# A lower bound from sets of anticommuting Pauli strings: one Si–C σ bond and one unpaired electron of the radical [SiH2]=C1[CH]C1

The radical C₃H₅Si (SMILES [SiH2]=C1[CH]C1, with its heavy atoms numbered from the left). Bond lengths in Å: Si–C2 1.79. We keep 3 electrons in 3 localized ROHF/cc-pVDZ orbitals of the doublet, and freeze the other 34. Filled in the mean field: 1 = σ(Si–C2). Half filled: 2 = p(Si). Empty: 3 = σ*(Si–C2).

H = Σ h_pq E_pq + ½ Σ (pq|rs) (E_pq E_rs − δ_qr E_ps), where E_pq = a†_p↑ a_q↑ + a†_p↓ a_q↓. It is defined by these rounded integrals, in units of 10 millihartree, with h_pq = h_qp and (pq|rs) = (qp|rs) = (rs|pq). Any others are zero.
h11 = −163, h22 = −86, h33 = −74, h13 = 8
(11|11) = 63, (11|22) = 31, (11|33) = 49, (22|22) = 32, (22|33) = 31, (33|33) = 44
(12|12) = 2, (13|13) = 10, (23|23) = 2
(11|13) = −10, (22|13) = 2, (33|13) = −6
(12|23) = 2

Proved bounds are rounded outwards, and the gaps between them come from the printed numbers. Means, estimates and other approximate numbers below are rounded one at a time, so a list of them can miss its exact total in the last digit, and one that shows as zero may just be small. The bounds and gains that are used to compare choices come from unrounded coefficients, so a proof with rounded ones can differ from them. Choices that are combined are tuned again together, so their gains do not simply add.

The aim is to bound the lowest energy E with two up and one down electron from below, mainly by using which terms of H anticommute.

## Pauli strings

Give each spin orbital a qubit, and write a string as its 3 up qubits, a dot and its 3 down qubits. The Jordan–Wigner mapping turns an occupation into (1 − Z)/2, and a hop a†_p a_q + a†_q a_p into (XZ…ZX + YZ…ZY)/2, running from p to q. With fixed numbers of up and down electrons, exchanging X and Y in a half that has an even number of each, as all of ours do, leaves a string's mean unchanged. So we may add up the coefficients of such equivalent strings, and later use whichever of them is convenient. Then E is the mean, in the ground state, of
−184.25 + 28.75 ZII·III + 5 IZI·III − 11 IIZ·III + 28.75 III·ZII + 5 III·IZI − 11 III·IIZ + 7.25 ZZI·III + 9.75 ZIZ·III + 15.75 ZII·ZII + 7.75 ZII·IZI + 12.25 ZII·IIZ + 7.25 IZZ·III + 7.75 IZI·ZII + 8 IZI·IZI + 7.75 IZI·IIZ + 12.25 IIZ·ZII + 7.75 IIZ·IZI + 11 IIZ·IIZ + 7.25 III·ZZI + 9.75 III·ZIZ + 7.25 III·IZZ + XZX·III + 5 XZX·ZII − XZX·IZI + 3 XZX·IIZ + III·XZX + 5 ZII·XZX − IZI·XZX + 3 IIZ·XZX + 2 XXI·XXI + 2 XXI·IXX + 10 XZX·XZX + 2 IXX·XXI + 2 IXX·IXX

Each string P has P² = 1, so 1 ± P = (1 ± P)²/2 is a square. Bounding every string by itself gives E ≥ −184.25 − 266.25 = −450.5.

## A trial state

H is small enough to diagonalize numerically, so we use the ground state and its energy to choose a short trial state, allowing up to nine configurations and 36 determinants in all. For an upper bound, mix these configurations, where |2↑0⟩ means a†_1↑ a†_1↓ a†_2↑ acting on the vacuum, and so on:
φ1 = |2↑0⟩
φ2 = |0↑2⟩
The determinant |2↑0⟩ has the energy −2·163 − 86 + 63 + 2·31 − 2 = −289. By the Slater–Condon rules, the lower triangle of ⟨φi|H + 289|φj⟩ is
φ1: 0
φ2: 10, 159
Take ψ = 20 φ1 − φ2. Then ⟨ψ|H + 289|ψ⟩ = −241 and ⟨ψ|ψ⟩ = 401, so E ≤ −289 − 241/401 ≤ −289.60.

## Using the numbers of electrons

A term c P wastes |c| + c ⟨P⟩, which we work out, like the later slacks and sums of squares, from unrounded means. In ψ, the strings with only Z waste about 123.9, because they can't all take their best signs at once, and the others waste 37.0. But the numbers of electrons are fixed, so
M↑ = 1 + ZII·III + IZI·III + IIZ·III
M↓ = −1 + III·ZII + III·IZI + III·IIZ
are zero. So we can add ½ (M B + B M) for any B, which is the product M B without the pairs of strings that anticommute. Each string in B adds its coefficient to all its products with a single Z, so it can reduce several of them at once. We can also subtract a product (1 ± P)(1 ± P′) of commuting strings, which is a square, and wastes little if one factor nearly vanishes in ψ. We let B have a constant, each single Z and each hop with a nonzero (pq|rr), and allow every product in which P and P′ are single Z, or are ZZ that share a Z. We expect good multiples to cancel the strings whose signs are wrong for ψ, and to leave large ones with the right sign, as the next step will need those. To find the multiples, we don't use ψ, but look ahead, and tune them for a high bound together with sets of anticommuting strings of any size, with a small penalty on the products. We keep those multiples throughout, though others may suit single strings or pairs better. With multiples that were tuned numerically, together with anticommuting sets, adding
M↑ (10 − 6 ZII·III − 1.25 IZI·III − 3.75 IIZ·III − 8.25 III·ZII − 1.5 III·IZI − 6 III·IIZ − III·XZX) + M↓ (−11.25 − 6.25 ZII·III − 1.75 IZI·III − 5 IIZ·III + 8 III·ZII − III·IZI − 6.25 III·IIZ + XZX·III)
and subtracting
1.25(1 + ZII·III)(1 + III·ZII) + (1 + IZZ·III)(1 − IZI·ZII) + 1.25(1 + IZZ·III)(1 + IZI·IZI)
leaves the constant −176.75 and these strings.

| string | coefficient | mean in ψ |
| --- | --- | --- |
| ZII·III | 37.75 | −1.00 |
| IZI·III | 15.5 | −1.00 |
| IIZ·III | 0.25 | 1.00 |
| III·IZI | −6.75 | 1.00 |
| III·IIZ | −22 | 1.00 |
| IZI·ZII | −1.25 | 1.00 |
| IZI·IZI | 3.5 | −1.00 |
| III·ZZI | 14.25 | −1.00 |
| III·ZIZ | 11.5 | −1.00 |
| XZX·ZII | 6 | 0.00 |
| XZX·IIZ | 4 | 0.00 |
| ZII·XZX | 4 | 0.00 |
| IZI·XZX | −2 | 0.00 |
| IIZ·XZX | 2 | 0.00 |
| XXI·XXI | 2 | 0.00 |
| XXI·IXX | 2 | 0.00 |
| XZX·XZX | 10 | −0.10 |
| IXX·XXI | 2 | 0.00 |
| IXX·IXX | 2 | 0.00 |

The products waste about 0.0. Now the strings with only Z waste about 0.9 and the others 35.0, and bounding each by itself gives E ≥ −176.75 − 148.75 = −325.5.

## Pairs of anticommuting strings

Two strings anticommute when the number of places at which they have different letters, neither of them I, is odd. If all the strings in A = Σ c P anticommute with each other, their cross terms cancel and A² = Σ c². So for any r ≥ √(Σ c²), r + A ≥ (r + A)²/2r ≥ 0, and the whole set costs r in place of Σ |c|. We take r to be that root, rounded up. A small term x that joins a large term z then adds only about x²/2z. So we expect a string whose mean is small to do best with a partner that is large and already has the right sign. A large string can be divided among several sets, and it is best divided in proportion to the sizes of its partners.

Searching numerically through the 76 inequivalent pairs for the best bound, and then dropping any that add little, gives these.

| set | r | slack in ψ |
| --- | --- | --- |
| 15.65 ZII·III + 6 XZX·ZII | 16.77 | 1.20 |
| 10.4 ZII·III + 4 XZX·IIZ | 11.15 | 0.80 |
| −11 III·IIZ + 4 ZII·XZX | 11.71 | 0.76 |
| −5.5 III·IIZ − 2 IZI·XZX | 5.86 | 0.39 |
| −5.5 III·IIZ + 2 IIZ·XZX | 5.86 | 0.39 |
| 5.7 III·ZIZ + 2 XXI·XXI | 6.05 | 0.35 |
| 5.8 III·ZIZ + 2 XXI·IYY | 6.14 | 0.34 |
| 11.7 ZII·III + 4.5 XZX·XZX | 12.54 | 0.45 |
| 14.25 III·ZZI + 5.5 XZX·XZX | 15.28 | 0.55 |
| 7.7 IZI·III + 2 IYY·YYI | 7.96 | 0.26 |
| 7.8 IZI·III + 2 IYY·IXX | 8.06 | 0.26 |

That leaves, outside any set,
0.25 IIZ·III − 6.75 III·IZI − 1.25 IZI·ZII + 3.5 IZI·IZI
whose sizes add up to 11.75, with a slack of about 0.50 in ψ.
Hence E ≥ −176.75 − 16.77 − 11.15 − 11.71 − 5.86 − 5.86 − 6.05 − 6.14 − 12.54 − 15.28 − 7.96 − 8.06 − 11.75 = −295.88.

## Larger sets

The same square shows that the means of anticommuting strings obey the uncertainty relation Σ ⟨P⟩² ≤ 1. The bound above, with its best shares, would be reached if each string had the mean −c/r of its set, or ±1 outside any set. A larger set can help only if those means break the relation. Repeat the numerical search, with sets of any size. Its result includes six larger sets. The table has the three with the largest r, and for comparison four random sets, cut to their three largest strings. The last column is what each would add alone to the pairs' bound (computed, not proved).

| source | strings | means that reach the bound | their sum of squares | the same sum in ψ | gain |
| --- | --- | --- | --- | --- | --- |
| the search | ZII·III, XZX·ZII, YYI·XXI, XXI·IYY, XZX·XZX | −0.93, −0.36, −0.33, −0.33, −0.36 | 1.34 | 1.00 | 1.7 |
| the search | ZII·III, XZX·IIZ, XXI·XXI, YYI·IYY, XZX·YZY | −0.93, −0.36, −0.33, −0.33, −0.36 | 1.34 | 1.00 | 1.5 |
| the search | III·ZZI, ZII·XZX, XXI·IYY, XZX·XZX, IYY·IXX | −0.93, −0.34, −0.33, −0.36, −0.25 | 1.29 | 1.00 | 1.2 |
| random | XZX·ZII, IZI·XZX, XXI·IYY | −0.36, 0.34, −0.33 | 0.35 | 0.00 | 0.0 |
| random | ZII·XZX, XXI·IYY, XZX·XZX | −0.34, −0.33, −0.36 | 0.35 | 0.01 | 0.0 |
| random | IZI·XZX, XXI·YYI, IYY·YYI | 0.34, −0.33, −0.25 | 0.29 | 0.00 | 0.0 |
| random | IIZ·XZX, XXI·IXX, XZX·YZY | −0.34, −0.33, −0.36 | 0.35 | 0.01 | 0.0 |

In full, that search gives these sets.

| set | r | slack in ψ |
| --- | --- | --- |
| 22.65 ZII·III + 6 XZX·ZII + 0.9 YYI·XXI + 0.5 XXI·IYY + 3.6 XZX·XZX | 23.73 | 0.83 |
| 15.1 ZII·III + 4 XZX·IIZ + 0.6 XXI·XXI + 0.4 YYI·IYY + 2.3 XZX·YZY | 15.81 | 0.56 |
| 14.25 III·ZZI + 4 ZII·XZX + 0.3 XXI·IYY + 2.2 XZX·XZX + 0.6 IYY·IXX | 14.98 | 0.58 |
| 11.5 III·ZIZ + 0.5 XXI·XXI + 0.3 XXI·IYY + 2 IYY·YYI + 0.5 IYY·IXX | 11.7 | 0.20 |
| −9.2 III·IIZ − 2 IZI·XZX + 0.2 XXI·IYY + 0.4 IYY·IYY | 9.43 | 0.28 |
| −12.8 III·IIZ + 2 IIZ·XZX + 0.3 XXI·IXX + 1.9 XZX·YZY + 0.5 IYY·IYY | 13.11 | 0.18 |

That leaves, outside any set,
15.5 IZI·III + 0.25 IIZ·III − 6.75 III·IZI − 1.25 IZI·ZII + 3.5 IZI·IZI
whose sizes add up to 27.25, with a slack of about 0.50 in ψ.
Hence E ≥ −176.75 − 23.73 − 15.81 − 14.98 − 11.7 − 9.43 − 13.11 − 27.25 = −292.76.

## Result

So −292.76 ≤ E ≤ −289.60 is proved for this Hamiltonian. The window is 3.16 wide (about 32 millihartree). Diagonalizing in floating point gives E ≈ −289.76, which isn't part of the proof.

# The same method for one C–O π bond and two lone pairs of isocyanic acid with its N–C bond stretched to 1.95 Å

Isocyanic acid (CHNO, SMILES N=C=O), with its N–C bond stretched from 1.19 to 1.95 Å. Bond lengths in Å: C–O 1.15. We keep 6 electrons in 4 localized RHF/6-31G* orbitals, and freeze the other 16. Filled in the mean field: 1 = π(C–O), 2 = sp(N), 3 = p(N). Empty: 4 = π*(C–O). Only the repulsion integrals that round to at least 30 millihartree in size are kept, and the mean field of the others is included in h.

H = Σ h_pq E_pq + ½ Σ (pq|rs) (E_pq E_rs − δ_qr E_ps), where E_pq = a†_p↑ a_q↑ + a†_p↓ a_q↓. It is defined by these rounded integrals, in units of 10 millihartree, with h_pq = h_qp and (pq|rs) = (qp|rs) = (rs|pq). Any others are zero.
h11 = −206, h22 = −301, h33 = −256, h44 = −175, h13 = −2, h14 = −3, h34 = 11
(11|11) = 65, (11|22) = 20, (11|33) = 19, (11|44) = 51, (22|22) = 76, (22|33) = 62, (22|44) = 27, (33|33) = 64, (33|44) = 25, (44|44) = 56
(14|14) = 13, (23|23) = 10
(11|14) = −11, (11|34) = 4, (22|14) = 4, (22|34) = −6, (33|14) = 3, (33|34) = −7, (44|14) = 3, (44|34) = 4

The aim is to bound the lowest energy E with three up and three down electrons from below, mainly by using which terms of H anticommute.

## Pauli strings

Give each spin orbital a qubit, and write a string as its 4 up qubits, a dot and its 4 down qubits. With fixed numbers of up and down electrons, exchanging X and Y in a half that has an even number of each, as all of ours do, leaves a string's mean unchanged, and so does exchanging the two halves, in a ground state that is even or odd under reversing all spins. So we may add up the coefficients of such equivalent strings, and later use whichever of them is convenient. Then E is the mean, in that ground state, of
−680.25 + 90 ZIII·IIII + 159 IZII·IIII + 123 IIZI·IIII + 50.5 IIIZ·IIII + 10 ZZII·IIII + 9.5 ZIZI·IIII + 19 ZIIZ·IIII + 16.25 ZIII·ZIII + 10 ZIII·IZII + 9.5 ZIII·IIZI + 25.5 ZIII·IIIZ + 26 IZZI·IIII + 13.5 IZIZ·IIII + 19 IZII·IZII + 31 IZII·IIZI + 13.5 IZII·IIIZ + 12.5 IIZZ·IIII + 16 IIZI·IIZI + 12.5 IIZI·IIIZ + 14 IIIZ·IIIZ − 4 XZXI·IIII − 3 XZIX·IIII − 4 XIZX·IIII + 11 XZZX·ZIII − 4 XZZX·IZII − 3 XZZX·IIZI − 3 XZZX·IIIZ + 15 IIXX·IIII − 4 ZIXX·IIII + 6 IZXX·IIII − 4 IIXX·ZIII + 6 IIXX·IZII + 7 IIXX·IIZI − 4 IIXX·IIIZ + 13 XZZX·XZZX + 10 IXXI·IXXI

Bounding every string by itself gives E ≥ −680.25 − 781.25 = −1461.5.

## A trial state

H is small enough to diagonalize numerically, so we use the ground state and its energy to choose a short trial state, allowing up to nine configurations and 36 determinants in all. For an upper bound, mix these configurations, where |2220⟩ means a†_1↑ a†_1↓ a†_2↑ a†_2↓ a†_3↑ a†_3↓ acting on the vacuum, and so on:
φ1 = |2220⟩
φ2 = |0222⟩
The determinant |2220⟩ has the energy −2·206 − 2·301 − 2·256 + 65 + 76 + 64 + 4·20 + 4·19 + 4·62 − 2·10 = −937. By the Slater–Condon rules, the lower triangle of ⟨φi|H + 937|φj⟩ is
φ1: 0
φ2: 13, 105
Take ψ = 50 φ1 − 6 φ2. Then ⟨ψ|H + 937|ψ⟩ = −4020 and ⟨ψ|ψ⟩ = 2536, so E ≤ −937 − 4020/2536 ≤ −938.58.

## Using the numbers of electrons

A term c P wastes |c| + c ⟨P⟩, which we work out, like the later slacks and sums of squares, from unrounded means. In ψ, the strings with only Z waste about 425.0, and the others waste 97.9. But the numbers of electrons are fixed, so
M↑ = 2 + ZIII·IIII + IZII·IIII + IIZI·IIII + IIIZ·IIII
is zero. So we can add ½ (M B + B M) for any B, which is the product M B without the pairs of strings that anticommute. With multiples that were tuned numerically, together with anticommuting sets, adding
M↑ (−64.5 + 3 ZIII·IIII − 13.5 IZII·IIII − 12.5 IIZI·IIII − 14.5 IIII·ZIII − 18 IIII·IZII − 13 IIII·IIZI + 3.25 IIII·IIIZ − 1.5 IIXX·IIII − 6 IIII·IIXX)
and subtracting
1.25(1 + ZIII·IIII)(1 + IIII·ZIII) + (1 + IZII·IIII)(1 + IIII·IZII) + 3(1 + IIZI·IIII)(1 + IIII·IIZI) + 1.25(1 + IIZI·IIII)(1 − IIII·IIIZ) + 3(1 − IIIZ·IIII)(1 − IIII·IIIZ) + 0.5(1 − ZZII·IIII)(1 + ZIII·ZIII) + 1.25(1 + ZIIZ·IIII)(1 − ZIII·IZII) + 6.75(1 + ZIIZ·IIII)(1 − ZIII·IIZI) + 14.25(1 + ZIIZ·IIII)(1 + ZIII·IIIZ)
leaves the constant −864.5 and these strings.

| string | coefficient | mean in ψ |
| --- | --- | --- |
| IZII·IIII | 29.5 | −1.00 |
| IIZI·IIII | 0.25 | −1.00 |
| IIIZ·IIII | −0.25 | 0.97 |
| ZIIZ·IIII | −0.25 | −1.00 |
| ZIII·IZII | −20.75 | 0.97 |
| ZIII·IIZI | −11.25 | 0.97 |
| IIZI·IIIZ | 10.75 | −0.97 |
| XZXI·IIII | −4 | 0.00 |
| XZIX·IIII | −3 | 0.00 |
| XIZX·IIII | −4 | 0.00 |
| XZZX·ZIII | 11 | 0.00 |
| XZZX·IZII | −4 | 0.00 |
| XZZX·IIZI | −3 | 0.00 |
| XZZX·IIIZ | −3 | 0.00 |
| ZIXX·IIII | −5.5 | 0.00 |
| IZXX·IIII | 4.5 | 0.00 |
| IIXX·ZIII | −10 | 0.00 |
| IIXX·IIZI | 1 | 0.00 |
| IIXX·IIIZ | −10 | 0.00 |
| XZZX·XZZX | 13 | −0.24 |
| IXXI·IXXI | 10 | 0.00 |

The products waste about 0.3. Now the strings with only Z waste about 1.7 and the others 82.9, and bounding each by itself gives E ≥ −864.5 − 159 = −1023.5.

## Pairs of anticommuting strings

Searching numerically through the 136 inequivalent pairs for the best bound, and then dropping any that add little, gives these.

| set | r | slack in ψ |
| --- | --- | --- |
| −3.3 ZIII·IZII − 4 XIZX·IIII | 5.19 | 1.98 |
| −9.15 ZIII·IZII + 11 XZZX·ZIII | 14.31 | 5.42 |
| −3.3 ZIII·IZII − 4 XZZX·IZII | 5.19 | 1.98 |
| −2.5 ZIII·IZII − 3 XZZX·IIZI | 3.91 | 1.48 |
| −2.5 ZIII·IZII − 3 XZZX·IIIZ | 3.91 | 1.48 |
| 4.85 IIZI·IIIZ − 4.1 IIYY·ZIII | 6.36 | 1.65 |
| −4 XZXI·IIII − 3.4 IIYY·ZIII | 5.25 | 5.25 |
| −3 XZIX·IIII − 2.5 IIYY·ZIII | 3.91 | 3.91 |
| 1.8 IIZI·IIIZ − 1.5 IIYY·IIIZ | 2.35 | 0.60 |
| −5.5 ZIXX·IIII − 4.7 IIIZ·IIXX | 7.24 | 7.24 |
| 4.5 IZXX·IIII − 3.8 IIIZ·IIXX | 5.89 | 5.89 |
| 4.1 IIZI·IIIZ + 3.5 XZZX·XZZX | 5.4 | 0.59 |
| −11.25 ZIII·IIZI + 9.5 XZZX·YZZY | 14.73 | 1.55 |
| 29.5 IZII·IIII + 10 IXXI·IXXI | 31.15 | 1.65 |

That leaves, outside any set,
0.25 IIZI·IIII − 0.25 IIIZ·IIII − 0.25 ZIIZ·IIII + IIXX·IIZI
whose sizes add up to 1.75, with a slack of about 1.51 in ψ.
Hence E ≥ −864.5 − 5.19 − 14.31 − 5.19 − 3.91 − 3.91 − 6.36 − 5.25 − 3.91 − 2.35 − 7.24 − 5.89 − 5.4 − 14.73 − 31.15 − 1.75 = −981.04.

## Larger sets

Repeat the numerical search, with sets of any size. Its result includes nine larger sets. The table has the three with the largest r, and for comparison four random sets, cut to their three largest strings. The last column is what each would add alone to the pairs' bound (computed, not proved).

| source | strings | means that reach the bound | their sum of squares | the same sum in ψ | gain |
| --- | --- | --- | --- | --- | --- |
| the search | ZIII·IZII, XZXI·IIII, XZZX·ZIII, XZZX·XZZX | 0.64, 0.76, −0.77, −0.65 | 2.00 | 1.00 | 5.2 |
| the search | IIZI·IIIZ, XZXI·IIII, IIYY·IIIZ, ZIII·XZZX, ZIII·IIXX, XZZX·YZZY | −0.76, 0.76, 0.65, −0.77, 0.65, −0.65 | 3.01 | 1.00 | 11.5 |
| the search | ZIII·IIZI, XZXI·IIII, XZZX·IZII, ZIII·IIXX, IXXI·IYYI | 0.76, 0.76, 0.77, 0.65, −0.32 | 2.28 | 0.94 | 5.1 |
| random | IIIZ·IIII, XZZX·IZII, ZIYY·IIII | 1.00, 0.77, 0.76 | 2.17 | 0.94 | 0.5 |
| random | IIZI·IIIZ, XZXI·IIII, IZYY·IIII | −0.76, 0.76, −0.76 | 1.75 | 0.94 | 1.5 |
| random | IIZI·IIIZ, ZIII·XZZX, YZZY·YZZY | −0.76, −0.77, −0.65 | 1.59 | 1.00 | 2.7 |
| random | IIZI·IIIZ, ZIII·IIXX, XZZX·YZZY | −0.76, 0.65, −0.65 | 1.42 | 1.00 | 2.0 |

In full, that search gives these sets.

| set | r | slack in ψ |
| --- | --- | --- |
| −19.45 ZIII·IZII − 2.2 XZXI·IIII + 8.3 XZZX·ZIII + 8.3 XZZX·XZZX | 22.83 | 1.97 |
| −3.9 ZIII·IIZI − 3 XZZX·IIIZ + 2.4 IIII·IZXX + 2.1 XZZX·XZZX | 5.87 | 1.58 |
| 3.55 IIZI·IIIZ − 0.7 XZXI·IIII − 3.3 IIYY·IIIZ + 2.7 ZIII·XZZX − 3.9 ZIII·IIXX + 2.6 XZZX·YZZY | 7.3 | 3.24 |
| 29.5 IZII·IIII + 5 IXXI·IXXI | 29.93 | 0.43 |
| −1.3 ZIII·IZII − 0.1 XZXI·IIII − 0.7 XZZX·IZII + 0.3 IXXI·IXXI | 1.51 | 0.25 |
| −2.9 ZIII·IIZI − 0.4 XZXI·IIII − 2.2 XIZX·IIII − 2.4 ZIII·IIXX + 0.8 IXXI·IYYI | 4.46 | 1.64 |
| −4.45 ZIII·IIZI − 0.6 XZXI·IIII − 3.3 XZZX·IZII − 3.7 ZIII·IIXX + 1.2 IXXI·IYYI | 6.8 | 2.48 |
| 1.8 IIZI·IIIZ − 1.7 IIXX·IIIZ − 1.8 IIII·XIZX − 2.1 IIII·ZIYY + 0.7 IYYI·IXXI | 3.78 | 2.03 |
| 3 IIZI·IIIZ − 3.4 ZIXX·IIII − 3 IIZI·XZZX − 2.8 IIIZ·IIXX + 1.1 IYYI·IYYI | 6.22 | 3.31 |
| 2.4 IIZI·IIIZ − 2.2 IIXX·IIIZ − 3 IIII·XZIX + 2.1 IIII·IZYY + 0.9 IYYI·IYYI | 4.99 | 2.66 |

That leaves, outside any set,
0.25 IIZI·IIII − 0.25 IIIZ·IIII − 0.25 ZIIZ·IIII + IIXX·IIZI
whose sizes add up to 1.75, with a slack of about 1.51 in ψ.
Hence E ≥ −864.5 − 22.83 − 5.87 − 7.3 − 29.93 − 1.51 − 4.46 − 6.8 − 3.78 − 6.22 − 4.99 − 1.75 = −959.94.

## Result

So −959.94 ≤ E ≤ −938.58 is proved for this Hamiltonian. The window is 21.36 wide (about 214 millihartree). Diagonalizing in floating point gives E ≈ −938.69, which isn't part of the proof.

# The same method for one C–O π bond and two lone pairs of isocyanic acid with its N–C bond stretched to 2.80 Å

Isocyanic acid (CHNO, SMILES N=C=O), with its N–C bond stretched from 1.19 to 2.80 Å. Bond lengths in Å: C–O 1.15. We keep 6 electrons in 4 localized RHF/6-31G* orbitals, and freeze the other 16. Filled in the mean field: 1 = π(C–O), 2 = sp(N), 3 = p(N). Empty: 4 = π*(C–O). Only the repulsion integrals that round to at least 30 millihartree in size are kept, and the mean field of the others is included in h.

H = Σ h_pq E_pq + ½ Σ (pq|rs) (E_pq E_rs − δ_qr E_ps), where E_pq = a†_p↑ a_q↑ + a†_p↓ a_q↓. It is defined by these rounded integrals, in units of 10 millihartree, with h_pq = h_qp and (pq|rs) = (qp|rs) = (rs|pq). Any others are zero.
h11 = −185, h22 = −297, h33 = −254, h44 = −142, h14 = 11
(11|11) = 65, (11|22) = 15, (11|33) = 14, (11|44) = 52, (22|22) = 76, (22|33) = 63, (22|44) = 19, (33|33) = 67, (33|44) = 17, (44|44) = 57
(14|14) = 13, (23|23) = 10
(11|14) = −11, (44|14) = 3

The aim is to bound the lowest energy E with three up and three down electrons from below, mainly by using which terms of H anticommute.

## Pauli strings

Give each spin orbital a qubit, and write a string as its 4 up qubits, a dot and its 4 down qubits. With fixed numbers of up and down electrons, exchanging X and Y in a half that has an even number of each, as all of ours do, leaves a string's mean unchanged, and so does exchanging the two halves, in a ground state that is even or odd under reversing all spins. So we may add up the coefficients of such equivalent strings, and later use whichever of them is convenient. Then E is the mean, in that ground state, of
−643.25 + 78 ZIII·IIII + 167 IZII·IIII + 131.5 IIZI·IIII + 32 IIIZ·IIII + 7.5 ZZII·IIII + 7 ZIZI·IIII + 19.5 ZIIZ·IIII + 16.25 ZIII·ZIII + 7.5 ZIII·IZII + 7 ZIII·IIZI + 26 ZIII·IIIZ + 26.5 IZZI·IIII + 9.5 IZIZ·IIII + 19 IZII·IZII + 31.5 IZII·IIZI + 9.5 IZII·IIIZ + 8.5 IIZZ·IIII + 16.75 IIZI·IIZI + 8.5 IIZI·IIIZ + 14.25 IIIZ·IIIZ + 14 XZZX·IIII + 11 XZZX·ZIII − 3 XZZX·IIIZ + 13 XZZX·XZZX + 10 IXXI·IXXI

Bounding every string by itself gives E ≥ −643.25 − 694.25 = −1337.5.

## A trial state

H is small enough to diagonalize numerically, so we use the ground state and its energy to choose a short trial state, allowing up to nine configurations and 36 determinants in all. For an upper bound, mix these configurations, where |2220⟩ means a†_1↑ a†_1↓ a†_2↑ a†_2↓ a†_3↑ a†_3↓ acting on the vacuum, and so on:
φ1 = |2220⟩
φ2 = |0222⟩
The determinant |2220⟩ has the energy −2·185 − 2·297 − 2·254 + 65 + 76 + 67 + 4·15 + 4·14 + 4·63 − 2·10 = −916. By the Slater–Condon rules, the lower triangle of ⟨φi|H + 916|φj⟩ is
φ1: 0
φ2: 13, 106
Take ψ = 10 φ1 − φ2. Then ⟨ψ|H + 916|ψ⟩ = −154 and ⟨ψ|ψ⟩ = 101, so E ≤ −916 − 154/101 ≤ −917.52.

## Using the numbers of electrons

A term c P wastes |c| + c ⟨P⟩, which we work out, like the later slacks and sums of squares, from unrounded means. In ψ, the strings with only Z waste about 371.5, and the others waste 48.4. But the numbers of electrons are fixed, so
M↑ = 2 + ZIII·IIII + IZII·IIII + IIZI·IIII + IIIZ·IIII
is zero. So we can add ½ (M B + B M) for any B, which is the product M B without the pairs of strings that anticommute. With multiples that were tuned numerically, together with anticommuting sets, adding
M↑ (−46.5 + 3.75 ZIII·IIII − 13.75 IZII·IIII − 12.75 IIZI·IIII + 4.25 IIIZ·IIII − 11.75 IIII·ZIII − 16.75 IIII·IZII − 14.75 IIII·IIZI + 3 IIII·IIIZ)
and subtracting
2.25(1 + IZII·IIII)(1 + IIII·IZII) + 2(1 + IIZI·IIII)(1 + IIII·IIZI) + 2.5(1 − ZZII·IIII)(1 + ZIII·ZIII) + 2(1 − ZIZI·IIII)(1 + ZIII·ZIII) + 4.25(1 + ZIIZ·IIII)(1 − ZIII·IZII) + 3.5(1 + ZIIZ·IIII)(1 − ZIII·IIZI) + 17.25(1 + ZIIZ·IIII)(1 + ZIII·IIIZ)
leaves the constant −788.5 and these strings.

| string | coefficient | mean in ψ |
| --- | --- | --- |
| ZIII·IIII | 15.5 | −0.98 |
| IZII·IIII | 55 | −1.00 |
| IIZI·IIII | 26 | −1.00 |
| ZIIZ·IIII | 2.5 | −1.00 |
| ZIII·IZII | −14.25 | 0.98 |
| ZIII·IIZI | −14 | 0.98 |
| IIZI·IIIZ | 0.25 | −0.98 |
| XZZX·IIII | 14 | 0.00 |
| XZZX·ZIII | 11 | 0.00 |
| XZZX·IIIZ | −3 | 0.00 |
| XZZX·XZZX | 13 | −0.20 |
| IXXI·IXXI | 10 | 0.00 |

The products waste about 0.2. Now the strings with only Z waste about 0.9 and the others 48.4, and bounding each by itself gives E ≥ −788.5 − 178.5 = −967.

## Pairs of anticommuting strings

Searching numerically through the 25 inequivalent pairs for the best bound, and then dropping any that add little, gives these.

| set | r | slack in ψ |
| --- | --- | --- |
| 15.5 ZIII·IIII + 13.1 XZZX·IIII | 20.3 | 5.11 |
| −ZIII·IIZI + 0.9 XZZX·IIII | 1.35 | 0.37 |
| −13 ZIII·IIZI + 11 XZZX·ZIII | 17.03 | 4.29 |
| −2.7 ZIII·IZII − 3 XZZX·IIIZ | 4.04 | 1.39 |
| −11.55 ZIII·IZII + 13 XZZX·XZZX | 17.39 | 3.49 |
| 55 IZII·IIII + 10 IXXI·IXXI | 55.91 | 0.91 |

That leaves, outside any set,
26 IIZI·IIII + 2.5 ZIIZ·IIII + 0.25 IIZI·IIIZ
whose sizes add up to 28.75, with a slack of about 0.00 in ψ.
Hence E ≥ −788.5 − 20.3 − 1.35 − 17.03 − 4.04 − 17.39 − 55.91 − 28.75 = −933.27.

## Larger sets

Repeat the numerical search, with sets of any size. Its result includes three larger sets. The table has those, and for comparison four random sets, cut to their three largest strings. The last column is what each would add alone to the pairs' bound (computed, not proved).

| source | strings | means that reach the bound | their sum of squares | the same sum in ψ | gain |
| --- | --- | --- | --- | --- | --- |
| the search | ZIII·IZII, XZZX·ZIII, XZZX·XZZX | 0.67, −0.65, −0.75 | 1.42 | 1.00 | 2.9 |
| the search | ZIII·IIZI, XZZX·ZIII, XZZX·XZZX | 0.76, −0.65, −0.75 | 1.56 | 1.00 | 3.4 |
| the search | ZIII·IIZI, XZZX·IIIZ, XZZX·XZZX | 0.76, 0.75, −0.75 | 1.70 | 1.00 | 1.1 |
| random | ZIII·IIII, XZZX·ZIII, XZZX·XZZX | −0.76, −0.65, −0.75 | 1.56 | 1.00 | 3.4 |
| random | ZIII·IIII, XZZX·IIIZ, XZZX·XZZX | −0.76, 0.75, −0.75 | 1.70 | 1.00 | 1.2 |
| random | ZIII·IZII, XZZX·IIIZ, XZZX·XZZX | 0.67, 0.75, −0.75 | 1.56 | 1.00 | 1.9 |
| random | IIZI·IIIZ, ZIII·XZZX, XZZX·XZZX | −1.00, −0.65, −0.75 | 1.98 | 1.00 | 0.2 |

In full, that search gives these sets.

| set | r | slack in ψ |
| --- | --- | --- |
| 15.5 ZIII·IIII + 14 XZZX·IIII | 20.89 | 5.70 |
| −14.25 ZIII·IZII + 7.1 XZZX·ZIII + 6.5 XZZX·XZZX | 17.2 | 1.95 |
| −7.9 ZIII·IIZI + 3.9 XZZX·ZIII + 3.7 XZZX·XZZX | 9.56 | 1.08 |
| −6.1 ZIII·IIZI − 3 XZZX·IIIZ + 2.8 XZZX·XZZX | 7.36 | 0.83 |
| 55 IZII·IIII + 10 IXXI·IXXI | 55.91 | 0.91 |

That leaves, outside any set,
26 IIZI·IIII + 2.5 ZIIZ·IIII + 0.25 IIZI·IIIZ
whose sizes add up to 28.75, with a slack of about 0.00 in ψ.
Hence E ≥ −788.5 − 20.89 − 17.2 − 9.56 − 7.36 − 55.91 − 28.75 = −928.17.

## Result

So −928.17 ≤ E ≤ −917.52 is proved for this Hamiltonian. The window is 10.65 wide (about 107 millihartree). Diagonalizing in floating point gives E ≈ −917.67, which isn't part of the proof.